Ising model on the checkerboard lattice, with J₁, J₂, J₂′, J₃ and h

The infinite checkerboard lattice consists of the integer points (x, y) with x + y odd, with metric R² = x² + y². Only symmetries that also keep the grid of points with x and y both even count. Each site has a spin σ = ±1, and H = Σ J σᵢσⱼ − Σ h σᵢ, counting each pair once, with couplings labelled by symmetry class.

class | R² | example | pairs per site
1 | 2 | (1,0) to (0,1) | 2
2 | 4 | (−1,0) to (1,0) | 1
2′ | 4 | (0,1) to (2,1) | 1
3 | 8 | (−1,0) to (1,2) | 2

Bound the ground-state energy per site, E₀, for (J₁, J₂, J₂′, J₃, h) = (3, 1, 3, 2, 20), (−4, 3, −3, 1, 1), (5, −1, 4, 3, 1), (4, 3, 3, 4, 13) and (−6, 1, 4, 3, 8).

With spatial averages M = ⟨σ⟩ and C = ⟨σᵢσⱼ⟩, the energy per site is E = 2J₁C₁ + J₂C₂ + J₂′C₂′ + 2J₃C₃ − hM. An inequality that holds in every state of a small cluster can be averaged over all the cluster's symmetry images. That makes it a linear constraint on these moments in any configuration, periodic or not. Below, a, b, c, … are the values on a cluster's sites, in order, and brackets give the classes of their pairs. Each step adds a constraint that the last optimum violates, and minimizes E again. The steps were picked from a wider search, with the final certificate known.

For (3, 1, 3, 2, 20), E = −20M + 6C₁ + C₂ + 3C₂′ + 4C₃. Term by term, E ≥ −34 at the moments (M, C₁, C₂, C₂′, C₃) = (1, −1, −1, −1, −1).
On the pair a (1,0), b (0,1) [in class 1], L₁ = ⟨(1−a)(1−b)⟩ = 1 − 2M + C₁ ≥ 0. It was −2 at the last optimum; now linear programming gives E ≥ −22 at (1, 1, −1, −1, −1).
On (−1,0), (1,2) [in class 3], L₂ = ⟨(1−a)(1−b)⟩ = 1 − 2M + C₃ ≥ 0. It was −2; now E ≥ −14 at (1, 1, −1, −1, 1).
On (0,1), (2,1) [in class 2′], L₃ = ⟨(1−a)(1−b)⟩ = 1 − 2M + C₂′ ≥ 0. It was −2, but (0, −1, −1, −1, −1) still reaches −14.
On the straight row a (0,−1), b (1,0), c (2,1) [ab, bc in class 1; ac in 3], ⟨(a+b+c)²⟩ = 3 + 4C₁ + 2C₃ ≥ 1, as the sum is odd, so L₄ = 1 + 2C₁ + C₃ ≥ 0. It was −2; now E ≥ −12 at (1/3, −1/3, −1, −1/3, −1/3).
On (−1,0), (1,0) [in class 2], L₅ = ⟨(1−a)(1−b)⟩ = 1 − 2M + C₂ ≥ 0. It was −2/3; now E ≥ −34/3 at (1/3, −1/3, −1/3, −1/3, −1/3).
On the square a (1,0), b (0,1), c (2,1), d (1,2) [ab, ac, bd, cd in 1; ad, bc in 2′], ⟨(a+b+c+d−1)²⟩ = 5 − 8M + 8C₁ + 4C₂′ ≥ 1, so L₆ = 1 − 2M + 2C₁ + C₂′ ≥ 0. It was −2/3; now E ≥ −10 at (1/2, 0, 0, 0, 0).
On the centred square a (0,−1), b (2,−1), c (1,0), d (0,1), e (2,1) [ac, bc, cd, ce in 1; ad, be in 2; ab, de in 2′; ae, bd in 3], ⟨(a+b+c+d+e−2)²⟩ = 9 − 20M + 8C₁ + 4C₂ + 4C₂′ + 4C₃ ≥ 1, so L₇ = 2 − 5M + 2C₁ + C₂ + C₂′ + C₃ ≥ 0. It was −1/2; now E ≥ −19/2 at (1/2, 0, 1/2, 0, 0).
The certificate is E + 19/2 = (5/2)L₁ + 3L₂ + (5/4)L₃ + (3/4)L₆ + L₇, in which no term is negative. From above, a search of periodic cells suggests σ = −1 only at (0,−1), (3,0), (0,1), (1,4), with periods (4,4), (4,−4) (16-site 2√2×2√2 cell). Per cell 16 of 32, 4 of 16, 8 of 16 and 16 of 32 pairs are antiparallel, which matches the optimum, so E₀ = −19/2.
Relative to the ordering energy (a uniformly random configuration’s energy minus this one’s), 19/2, the gap went 258%, 132%, 47%, 47%, 26%, 19%, 5.3%, 0, and dropping one constraint reopens it to 26% (L₁), 47% (L₂), 26% (L₃), 5.3% (L₆) or 5.3% (L₇). For general couplings the multipliers are (h − J₂ − 2J₂′ − 4J₃)/2 on L₁, 2J₃ − J₂ on L₂, (2J₂′ + h − 4J₁ − J₂ − 4J₃)/4 on L₃, (4J₁ − 3J₂ + 2J₂′ + 4J₃ − h)/4 on L₆ and J₂ on L₇. Varying h alone, the proof holds for 15 ≤ h ≤ 23. Below 15 the structure is beaten by σ = −1 only where y ≡ 0 mod 3 (6-site cell), with moments (1/3, −1/3, 1/3, 1/3, −1/3). Above 23 it is beaten by σ = −1 only where 2x − y ≡ 0 mod 5 (10-site √5×√5 cell), with moments (3/5, 1/5, 1/5, 1/5, 1/5).

For (−4, 3, −3, 1, 1), E = −M − 8C₁ + 3C₂ − 3C₂′ + 2C₃. With L₁ to L₇, E ≥ −16 at (0, 1, −1, 1, −1).
On (−1,0), (1,0), (0,1) [ac, bc in 1; ab in 2], (a+b−c)² ≥ 1 gives L₈ = 1 − 2C₁ + C₂ ≥ 0. It was −2; now E ≥ −10 at (0, 1, 1, 1, −1).
On (−1,0), (1,0), (1,2) [ab in 2; bc in 2′; ac in 3], (a−b+c)² ≥ 1 gives L₉ = 1 − C₂ − C₂′ + C₃ ≥ 0. It was −2; now E ≥ −8 at (0, 0, −1, 1, −1).
The certificate is E + 8 = (1/2)L₂ + 4L₈ + L₉ + 2(1 − C₂′) + (1/2)(1 + C₃). Take σ = −1 only at (1,0), (0,1), (2,1), (1,2), with periods (4,0), (0,4) (8-site 2×2 cell). Per cell 8 of 16, 8 of 8, 0 of 8 and 16 of 16 pairs are antiparallel, which matches the optimum, so E₀ = −8.
Relative to the ordering energy, 8, the gap went 100%, 25%, 0, and dropping one constraint reopens it to 100% (L₈) or 25% (L₉). Dropping just L₂ costs nothing. As C₂ = −1 − L₉ + (1 − C₂′) + (1 + C₃), and C₂ ≥ −1 always, any configuration within ε of E₀ has −1 ≤ C₂ ≤ −1 + 2ε.

For (5, −1, 4, 3, 1), E = −M + 10C₁ − C₂ + 4C₂′ + 6C₃. With L₁ to L₉, E ≥ −11 at (0, 0, 1, −1, −1).
The certificate is E + 11 = (9/2)L₄ + (1/2)L₆ + (1 − C₂) + (7/2)(1 + C₂′) + (3/2)(1 + C₃). Take σ = −1 only at (1,0), (3,0), (0,1), (0,3), with periods (4,0), (0,4) (8-site 2×2 cell). Per cell 8 of 16, 0 of 8, 8 of 8 and 16 of 16 pairs are antiparallel, which matches the optimum, so E₀ = −11.
Relative to the ordering energy, 11, dropping one constraint reopens the gap to 82% (L₄). Dropping just L₆ costs nothing. The simpler choice of σ = −1 only where y ≡ 0 mod 3 (6-site cell) has moments (1/3, −1/3, 1/3, 1/3, −1/3), so the certificate's nonzero terms are 1 − C₂ = 2/3, 1 + C₂′ = 4/3 and 1 + C₃ = 2/3, and it lies 2/3 + (7/2)·(4/3) + (3/2)·(2/3) = 19/3 above the lower bound.

For (4, 3, 3, 4, 13), E = −13M + 8C₁ + 3C₂ + 3C₂′ + 8C₃. With L₁ to L₉, E ≥ −57/5 at (−1/5, 0, −1, −1, −1).
On the sites of L₉, (a+b+c)² ≥ 1 gives L₁₀ = 1 + C₂ + C₂′ + C₃ ≥ 0. It was −2; now E ≥ −67/7 at (1/7, −1/7, −5/7, 3/7, −5/7).
On the square a (−1,0), b (1,0), c (−1,2), d (1,2) [ab, cd in 2; ac, bd in 2′; ad, bc in 3], ⟨(a+b+c+d−1)²⟩ = 5 − 8M + 4C₂ + 4C₂′ + 4C₃ ≥ 1, so L₁₁ = 1 − 2M + C₂ + C₂′ + C₃ ≥ 0. It was −2/7; now E ≥ −9 at (1/5, −1/5, −3/5, 3/5, −3/5).
On a (0,−1), b (2,−1), c (−1,0), d (1,0), e (0,1), f (2,1), g (1,2), add these lines, whose means follow the arrows:
  −(a + c + d + e + f + g) → −6M
  ac + ad + ce + de + df + eg + fg → 7C₁
  ae + cd → 2C₂
  dg + ef → 2C₂′
  2cg + af → 3C₃
  ag + cf − (bc + bg) → 0, in a further class 4, with R² = 10
Over 2⁷ states the least sum is −4, so L₁₂ = 4 − 6M + 7C₁ + 2C₂ + 2C₂′ + 3C₃ ≥ 0. It was −2/5; now E ≥ −61/7 at (1/7, −1/7, −5/7, 5/7, −5/7).
The certificate is E + 61/7 = (39/14)L₂ + (3/2)L₄ + (11/7)L₁₁ + (5/7)L₁₂. Take σ = −1 only where 7x + y ≡ 1, 3, 7, 11, 21, 25 mod 28 (28-site cell). Per cell 32 of 56, 14 of 28, 14 of 28 and 48 of 56 pairs are antiparallel, and the moments are (1/7, −1/7, 0, 0, −5/7), so E₀ = −61/7.
Relative to the ordering energy, 61/7, the gap went 31%, 9.8%, 3.3%, 0, and dropping one constraint reopens it to 7.5% (L₂), 4.9% (L₄), 3.3% (L₁₁) or 3.3% (L₁₂). The simpler choice of σ = −1 only at (1,0), (0,1), (2,1), (1,2), with periods (4,0), (0,4) (8-site 2×2 cell) has moments (0, 0, −1, 1, −1), so the certificate's nonzero term is L₁₂ = 1, and it lies (5/7)·1 = 5/7 above the lower bound.

For (−6, 1, 4, 3, 8), E = −8M − 12C₁ + C₂ + 4C₂′ + 6C₃. With L₁ to L₁₂, E ≥ −21 at (0, 1, 1, −1, −1).
On the sites of L₄, (a−b+c)² ≥ 1 gives L₁₃ = 1 − 2C₁ + C₃ ≥ 0. It was −2; now E ≥ −10 at (1/2, 1/2, 0, 0, 0).
On a (−1,0), b (1,0), c (0,1), d (1,2) [ac, bc, cd in 1; ab in 2; bd in 2′; ad in 3], ⟨(a+b−c+d−1)²⟩ = 5 − 4M − 6C₁ + 2C₂ + 2C₂′ + 2C₃ ≥ 1, so L₁₄ = 2 − 2M − 3C₁ + C₂ + C₂′ + C₃ ≥ 0. It was −1/2; now E ≥ −29/3 at (1/3, 1/3, 1/3, −1/3, −1/3).
On a cluster of 10 sites, optimized weights (not listed), checked on all 2¹⁰ states, give L₁₅ = 18 − 18M − 24C₁ + 6C₂ + 13C₂′ + 9C₃ ≥ 0. It was −4/3; now E ≥ −19/2 at (1/2, 1/2, 1/2, 0, 0).
The certificate is E + 19/2 = (1/2)L₂ + (17/8)L₃ + (33/8)L₁₃ + (1/4)L₁₄ + (1/8)L₁₅. Take σ = −1 only at (0,−1), (−1,0), (1,0), (0,1), with periods (4,4), (4,−4) (16-site 2√2×2√2 cell). Per cell 8 of 32, 4 of 16, 8 of 16 and 16 of 32 pairs are antiparallel, which matches the optimum, so E₀ = −19/2.
Relative to the ordering energy, 19/2, the gap went 121%, 5.3%, 1.8%, 0, and dropping one constraint reopens it to 1.8% (L₂), 6.0% (L₃), 18% (L₁₃), 0.75% (L₁₄) or 1.8% (L₁₅). For general couplings the multipliers are (2J₁ + J₂ + 4J₃)/2 on L₂, (7h − 14J₁ − 15J₂ − 6J₂′ − 28J₃)/8 on L₃, (3h − 14J₁ − 15J₂ − 6J₂′ − 12J₃)/8 on L₁₃, (J₂ + 3h − 6J₁ − 6J₂′ − 12J₃)/4 on L₁₄ and (2J₁ + J₂ + 2J₂′ + 4J₃ − h)/8 on L₁₅. Varying h alone, the proof holds for 23/3 ≤ h ≤ 9. Above 9 the structure is beaten by σ = +1 everywhere, with moments (1, 1, 1, 1, 1).

The searches whose results were kept took 0.9 s.